Moment hierarchy for the spin-1/2 Heisenberg model on the trellis lattice, J = (0.3, 0.6, −1)

Spins 1/2 sit on the infinite trellis lattice (3³.4²). Its 2D cell has two sites (A1, A2), and A1(1,0) is A1 shifted by (1,0) cells. Each cell's five bonds form three symmetry classes:
class 1, J₁ = 0.3: A1–A1(1,0), A2–A2(1,0) (making chains)
class 2, J₂ = 0.6: A1–A2, A1–A2(1,0) (making chains)
class 3, J₃ = −1: A1–A2(0,1) (making dimers)
H = Σ J Sᵢ·Sⱼ counts each bond once, with ħ = 1. Bound the ground-state energy per site, e.

Bounds and proved ranges are rounded outwards (lower ends down, upper ends up), and a tiny safety margin can shift even round values. Gaps and percentages come from the printed numbers.

Let c₁, c₂, c₃ be the means of ⟨S·S⟩ over each class. Then e = 0.3 c₁ + 0.6 c₂ − 0.5 c₃. Adding angular momenta shows −c₃ ≥ −1/4 on a bond and c₁ + 2c₂ ≥ −3/4 on a triangle (A1, A2, A2(1,0)). Multiplying by 0.5 and 0.3 and summing gives e ≥ −0.3500.

Any state bounds e from above. These repeat a unit along the given cell vectors, perhaps with commuting or disjoint gates on top, so that interval arithmetic can evaluate them on the infinite lattice.
optimized unit | repeated by | e ≤
six unentangled spins | (2,−1) (1,1) | −0.2375 + 10⁻⁶
six spins with 15 commuting gates exp(−iθSᶻSᶻ), one a bond, in local axes | (2,−1) (1,1) | −0.2713
one 16-site cluster | (4,0) (1,−2) | −0.2739
one 16-site cluster joined by four 4-site gates | (4,0) (1,−2) | −0.2804

The matrix ⟨P†Q⟩ over any list of operators is positive semidefinite in every state. A ground state averaged over symmetries keeps its energy, so entries can be equated under translations and 4 point operations, and many vanish or coincide by spin symmetries and time reversal. Optimizing over the remaining entries, or moments, is a semidefinite program, whose dual certificate is verified in interval arithmetic. The list is centred on A1, with 1 included, and reach is the sum of an operator's sites' distances from the centre, in bonds. For example, with A1, A1(1,0), A2 as sites 0 to 2, the matrix's real part, summed over components, includes
P \ Q | S₀ | S₁ | S₂ | iS₀×S₁ | iS₀×S₂
S₀ | 3/4 | c₁ | c₂ | −c₁ | −c₂
S₁ | c₁ | 3/4 | ⟨S₁·S₂⟩ | c₁ | 0
S₂ | c₂ | ⟨S₁·S₂⟩ | 3/4 | 0 | c₂
iS₀×S₁ | −c₁ | c₁ | 0 | 3/8 − (1/2)c₁ | (1/2)⟨S₁·S₂⟩
iS₀×S₂ | −c₂ | 0 | c₂ | (1/2)⟨S₁·S₂⟩ | 3/8 − (1/2)c₂

rung | operators added (how many) | moments | e ≥ | relative gap to −0.2804 | uncertified c₁, c₂, c₃ | seconds
1 | Sᵢ to reach 1 (6) | 7 | −0.7126 | 154% | −0.37, −0.38, 0.75 | <0.1
2 | Sᵢ to reach 4 (51) | 74 | −0.7126 | 154% | −0.38, −0.38, 0.75 | <0.1
3 | Sᵢ·Sⱼ on bonds to reach 4 (28) | 138 | −0.3501 | 25% | −0.17, −0.29, 0.25 | <0.1
4 | Sᵢ×Sⱼ on bonds to reach 5 (52) | 392 | −0.3286 | 17% | −0.07, −0.33, 0.22 | 0.2
5 | rank-2 SᵢSⱼ on bonds to reach 4 (28) | 392 | −0.3282 | 17% | −0.08, −0.32, 0.22 | 0.3
6 | products of spins two steps apart to reach 3 (87) | 1026 | −0.3172 | 13% | −0.07, −0.31, 0.22 | 1
7 | three-spin products to reach 2 (40) | 1357 | −0.3090 | 10% | −0.07, −0.30, 0.22 | 2
8 | Sᵢ to reach 5 (76); Sᵢ×Sⱼ on bonds to reach 6 (61); products of spins two steps apart to reach 5 (252); three-spin products to reach 5 (240) | 6830 | −0.3040 | 8.4% | −0.05, −0.30, 0.22 | 83
Rank 2 is the symmetric traceless part of the tensor product, and pairs two steps apart get all three products. Three-spin products live on connected triples, as Sᵢ(Sⱼ·Sₖ) and Sᵢ·(Sⱼ×Sₖ). The levels of a bond require −c₃ ≥ −0.25, but rungs 1 and 2 have −0.75 and −0.75. Rung 3 has −0.25.

Starting from rung 7's −0.3090, each group of operators is either dropped or extended by one shell, and the extensions' gains were used to choose rung 8:
operators | e ≥ if dropped | next reach (how many) | moments | e ≥ if extended
Sᵢ | −0.3169 | 5 (76) | 1698 | −0.3086
Sᵢ·Sⱼ on bonds | −0.3092 | 5 (52) | 1506 | −0.3089
Sᵢ×Sⱼ on bonds | −0.3164 | 6 (61) | 1468 | −0.3088
rank-2 SᵢSⱼ on bonds | −0.3090 | 5 (52) | 1506 | −0.3090
products of spins two steps apart | −0.3147 | 4 (186) | 2115 | −0.3077
three-spin products | −0.3172 | 3 (104) | 1647 | −0.3068
Dropping three-spin products costs most, 0.0082 or 29% of that rung's gap. Of the extensions that were run, that of three-spin products gains most, 0.0022 or 7.7% of that rung's gap. Adding Sᵢ·Sⱼ on bonds gained 0.3625 at first, but only 0.0002 of that is lost by dropping them now.

Rung 8 raises the −0.3500 worked out above to −0.3040, with a separate certificate that isn't printed. So −0.3040 ≤ e ≤ −0.2804, which is 0.0429 to 0.0665 below the unentangled state's −0.2375. Diagonalizing 18 sites with periods (4,1) (1,−2) gives an uncertified −0.3085, which the lower bound rules out for the infinite lattice. Minimizing and maximizing a mean under rung 7 and e ≤ −0.2804 bounds it too.
symmetry-averaged mean | rung 8, uncertified | best trial state | proved range
c₁ | −0.050 | −0.019 | −0.376 to 0.227
c₂ | −0.302 | −0.290 | −0.443 to −0.089
c₃ | 0.215 | 0.202 | ≥ 0.116
S·S on A1–A2(1,1) (2 steps) | −0.028 | not run | −0.323 to 0.217
S·S on A1–A2(−1,0) (2 steps) | 0.115 | not run | ≥ −0.239
S·S on A1–A2(2,1) (3 steps) | −0.110 | not run | ≥ −0.401
S·S on A1–A1(1,1) (3 steps) | 0.113 | not run | not run
S·S on A1–A1(2,1) (4 steps) | 0.054 | not run | not run

At other values of J₁, rung 7 and a state with commuting gates, its repeating unit and angles chosen afresh for each row, give these bounds, beside the rung's uncertified means:
J₁ | e ≥ | e ≤ | relative gap | c₁ | c₂ | c₃ | S·S on A1–A2(1,1)
−0.3 | −0.4162 | −0.3942 | 5.6% | 0.23 | −0.40 | 0.21 | 0.20
−0.1 | −0.3722 | −0.3487 | 6.7% | 0.21 | −0.41 | 0.21 | 0.19
0.1 | −0.3317 | −0.3042 | 9.0% | 0.19 | −0.41 | 0.21 | 0.17
0.5 | −0.3577 | −0.3127 | 14% | −0.34 | −0.13 | 0.22 | −0.23
0.7 | −0.4315 | −0.3774 | 14% | −0.39 | −0.08 | 0.21 | −0.24
1.1 | −0.5965 | −0.5258 | 13% | −0.43 | −0.05 | 0.20 | −0.22